Temple and Lehmann bounds for a Green–Sellin–Zachor potential in the s wave

In the continuum in three dimensions, H = −½∇² + V(r) in atomic units, with V(r) = −(1 + 30/(1 + 1.5(e^(2r) − 1)))/r. Bound the lowest level E with ℓ = 0, using N-term polynomials in r times r e^(−30r) or in r² times r e^(−250r²) as reduced radial functions. Errors are relative to the binding energy.

Bounds are rounded outwards (lower ones down, upper ones up), and Temple's parameter ρ is rounded down. Errors and the gap come from the printed numbers; errors marked "under" are worst cases, rounded up.

Temple's bound, E ≥ ⟨H⟩ − σ²/(ρ − ⟨H⟩) with σ² = ⟨H²⟩ − ⟨H⟩², follows from (H − E)(H − ρ) ≥ 0. It needs a ρ above ⟨H⟩ and no higher than the rest of this sector's spectrum. Interval arithmetic shows V ≥ −31/r. That Coulomb potential, a constant plus ½[−b/r] with b = 62, adds ½[−b²/(2n + 2)²] to that constant for n nodes. It therefore has its second level at ½[−(62/4)²] ≈ −120.1, so take ρ = −121. For reference, node counting gives −398.341583 < E < −398.341582. The tables give the N-term Ritz upper bound, that state's variance and Temple bound, and Lehmann's lower bound. Brackets give errors from the middle of the node count's interval.

For u = r e^(−30r), Hu/u = 29/r − 450 − 30/(r(1.5e^(2r) − 0.5)). ⟨1/r⟩ = 30 and ⟨1/(r(1.5e^(2r) − 0.5))⟩ ≈ 27.26805, so ⟨H⟩ ≈ −398.0415. The square is 841/r² − 26100/r + 202500 − 1740/(r²(1.5e^(2r) − 0.5)) + 27000/(r(1.5e^(2r) − 0.5)) + 900/(r²(1.5e^(2r) − 0.5)²), so ⟨H²⟩ ≈ 1513800.00 − 783000.00 + 202500.00 − 2984984.06 + 736237.39 + 1474649.12 ≈ 159202.45 and σ² ≈ 765.4. Temple subtracts 765.4/277.0 ≈ 2.763.
With u normalized and ru added, the matrices of 1, H and H² are S ≈ [[1, 0.05], [0.05, 0.00333333]], H ≈ [[−398.042, −19.5221], [−19.5221, −0.792405]] and G ≈ [[159202, 8452.52], [8452.52, 1025.95]]. From the unrounded entries, Ritz's equation is λ² + 200.395824λ − 78844.4292 ≈ 0. Lehmann's bound, the best Temple bound in the span, is the root below ρ of det(G − ρH − λ(H − ρS)), here λ² − 1855.52922λ − 897876.725 ≈ 0.
N | Ritz | its σ² | its Temple bound | Lehmann
1 | −398.04 (0.076%) | 765 | −400.9 (0.64%) | −400.9 (0.64%)
2 | −398.3321 (0.0024%) | 41.8 | −398.49 (0.037%) | −398.367 (0.0064%)
3 | −398.341488 (0.000024%) | 0.680 | −398.3440 (0.00061%) | −398.34192 (0.000085%)
4 | −398.3415810 (under 6×10⁻⁷%) | 0.0174 | −398.341644 (0.000015%) | −398.3415904 (2.0×10⁻⁶%)
At N = 4, the Ritz state's innermost 1% of probability carries 84% of σ², and its outermost 1% carries 2%.

For u = r e^(−250r²), Hu/u = −1/r + 750 − 125000r² − 30/(r(1.5e^(2r) − 0.5)). ⟨1/r⟩ = 20√5/√π ≈ 25.23133, ⟨r²⟩ = 0.003 and ⟨1/(r(1.5e^(2r) − 0.5))⟩ ≈ 22.50466, so ⟨H⟩ ≈ −325.371. The square is 1/r² − 1500/r + 562500 + 250000r − 187500000r² + 15625000000r⁴ + 60/(r²(1.5e^(2r) − 0.5)) − 45000/(r(1.5e^(2r) − 0.5)) + 7500000r/(1.5e^(2r) − 0.5) + 900/(r²(1.5e^(2r) − 0.5)²), so ⟨H²⟩ ≈ 1000 − 37847 + 562500 + 12616 − 562500 + 234375 + 55788 − 1012710 + 318973 + 780349 ≈ 352544 and σ² ≈ 246700. Temple subtracts 246700/204.4 ≈ 1207.
Adding r²u gives S ≈ [[1, 0.003], [0.003, 0.000015]], H ≈ [[−325.371, −0.951354], [−0.951354, −0.00097066]] and G ≈ [[352544, 552.933], [552.933, 3.02544]]. From the unrounded entries, Ritz's equation is λ² + 23.8509λ − 98208.2 ≈ 0. Lehmann's is λ² + 357.227λ − 1386150 ≈ 0.
N | Ritz | its σ² | its Temple bound | Lehmann
1 | −325.3 (18%) | 246700 | −1533 (285%) | −1533 (285%)
2 | −325.5 (18%) | 253200 | −1564 (293%) | −1370 (244%)
3 | −363.8 (8.7%) | 246900 | −1381 (247%) | −1037 (160%)
4 | −366.4 (8.0%) | 260000 | −1426 (258%) | −1007 (153%)
6 | −378.4 (5.0%) | 263000 | −1401 (252%) | −898 (125%)
8 | −384 (3.6%) | 261400 | −1378 (246%) | −847 (113%)
At N = 8 (2.5 s), the Ritz state's innermost 1% of probability carries 81% of σ², and its outermost 1% carries 1%.

With ρ = −121, the tables give at best −398.3415904 ≤ E ≤ −398.3415810, a gap of 2.4×10⁻⁶%.